Low levels of a sum of two powers in two dimensions, bounded by tangent power laws

In the continuum in two dimensions, H = −∇² + V(r) (ħ = 1, mass ½), with V(r) = r^(5/2) + 15r. A level (n,ℓ) has n radial nodes and angular momentum ℓ. Bound (0,0), (0,1), (0,2), (1,1), (0,3), (2,0), (0,4), (2,1) and (1,3), with errors relative to each level's kinetic energy.

Bounds are rounded outwards (lower ones down, upper ones up). Errors and gaps come from the printed numbers.

Here V′ = 15 + 2.5r^(3/2) is positive, and V″ = 3.75√r. If V is a convex function of h(r), each tangent c + a h lies below V and bounds every level from below, by min–max. Concavity gives upper bounds. Any contact radius t is valid. The tables round the best t, and give the tangent's a and c, the level in the potential a h, and the bound that results. Errors are measured from the middle of the node count's intervals, in the last table.

For h = −1/r, rV″ + 2V′ = 30 + 8.75r^(3/2) is positive, so V is convex in h. Then a = 15t² + 2.5t^(7/2) and c = 30t + 3.5t^(5/2). The Coulomb levels give E ≥ c − 0.25a²/N², with N = n + ℓ + 0.5. This is best where t³V′ = 15t³ + 2.5t^(9/2) equals 2N².
level | N | t | a | c | level of a h | lower | error
(0,0) | 0.5 | 0.32 | 1.5823 | 9.803 | −2.504 | 7.29 | 95%
(0,1) | 1.5 | 0.65 | 6.891 | 20.692 | −5.276 | 15.41 | 43%
(0,2) | 2.5 | 0.9 | 13.879 | 29.690 | −7.705 | 21.98 | 28%
(1,1) | 2.5 | 0.9 | 13.88 | 29.69 | −7.71 | 21.9 | 69%
(0,3) | 3.5 | 1.11 | 22.08 | 37.84 | −9.95 | 27.8 | 22%
(2,0) | 2.5 | 0.9 | 13.88 | 29.69 | −7.71 | 21.9 | 97%
(0,4) | 4.5 | 1.29 | 31.06 | 45.32 | −11.91 | 33.4 | 17%
(2,1) | 3.5 | 1.11 | 22.08 | 37.84 | −9.95 | 27.8 | 78%
(1,3) | 4.5 | 1.29 | 31.06 | 45.32 | −11.91 | 33.4 | 44%

For h = r, V″ = 3.75√r is positive, so V is convex in h. Then a = 15 + 2.5t^(3/2) and c = −1.5t^(5/2). By scaling, E ≥ c + ε a^(2/3), where ε is a node-count bound for −∇² + r.
level | ε | t | a | c | level of a h | lower | error
(0,0) | 1.7372 | 0.46 | 15.7800 | −0.2153 | 10.9292 | 10.713 | 2.3%
(0,1) | 2.872 | 0.75 | 16.624 | −0.731 | 18.707 | 17.97 | 2.3%
(0,2) | 3.8175 | 0.98 | 17.4254 | −1.426 | 25.659 | 24.23 | 2.0%
(1,1) | 4.493 | 1.14 | 18.043 | −2.081 | 30.908 | 28.82 | 4.4%
(0,3) | 4.6581 | 1.18 | 18.2045 | −2.269 | 32.235 | 29.96 | 1.9%
(2,0) | 5.1697 | 1.3 | 18.706 | −2.890 | 36.429 | 33.53 | 5.5%
(0,4) | 5.429 | 1.36 | 18.965 | −3.235 | 38.609 | 35.37 | 1.8%
(2,1) | 5.8671 | 1.46 | 19.410 | −3.863 | 42.375 | 38.51 | 5.9%
(1,3) | 5.9857 | 1.48 | 19.50124 | −3.9971 | 43.3667 | 39.36 | 4.4%

For h = r³, rV″ − 2V′ = −30 − 1.25r^(3/2) is negative, so V is concave in h. Then a = 5/t² + 5/(6√t) and c = 10t + t^(5/2)/6. By scaling, E ≤ c + ε a^(2/5), where ε is a node-count bound for −∇² + r³.
level | ε | t | a | c | level of a h | upper | error
(0,0) | 2.1875 | 0.53 | 18.945 | 5.334 | 7.095 | 12.43 | 44%
(0,1) | 4.79 | 0.81 | 8.5467 | 8.198 | 11.299 | 19.50 | 22%
(0,2) | 7.6472 | 1.03 | 5.5341 | 10.4794 | 15.1608 | 25.65 | 14%
(1,1) | 11.128 | 1.25 | 3.945 | 12.79 | 19.27 | 32.1 | 26%
(0,3) | 10.693 | 1.23 | 4.0563 | 12.580 | 18.722 | 31.4 | 11%
(2,0) | 14.616 | 1.43 | 3.142 | 14.71 | 23.11 | 37.9 | 29%
(0,4) | 13.889 | 1.4 | 3.255 | 14.39 | 22.27 | 36.7 | 8.4%
(2,1) | 18.136 | 1.6 | 2.612 | 16.54 | 26.63 | 43.2 | 26%
(1,3) | 17.805 | 1.58 | 2.666 | 16.32 | 26.36 | 42.7 | 18%

A validated node count gives the true levels. They are shown with the gap between the best bounds above, the uncertified kinetic energy and mean radius, and the local power 1 + rV″/V′ there:
level | E between | envelope gap | ⟨T⟩ | ⟨r⟩ | power
(0,0) | 10.7993 and 10.7994 | 46% | 3.71 | 0.457 | 1.07
(0,1) | 18.113 and 18.114 | 24% | 6.34 | 0.744 | 1.14
(0,2) | 24.406 and 24.407 | 16% | 8.69 | 0.974 | 1.21
(1,1) | 29.285 and 29.286 | 31% | 10.7 | 1.12 | 1.25
(0,3) | 30.170 and 30.171 | 13% | 10.9 | 1.17 | 1.26
(2,0) | 34.234 and 34.235 | 34% | 12.7 | 1.27 | 1.29
(0,4) | 35.603 and 35.604 | 10% | 13.0 | 1.35 | 1.31
(2,1) | 39.382 and 39.383 | 32% | 14.8 | 1.42 | 1.33
(1,3) | 40.010 and 40.011 | 22% | 14.9 | 1.46 | 1.34

Of the eight steps between these levels in order of energy, the envelopes prove (0,0) < (0,1), (0,1) < (0,2), (0,2) < (1,1), (0,3) < (2,0) and (0,4) < (2,1).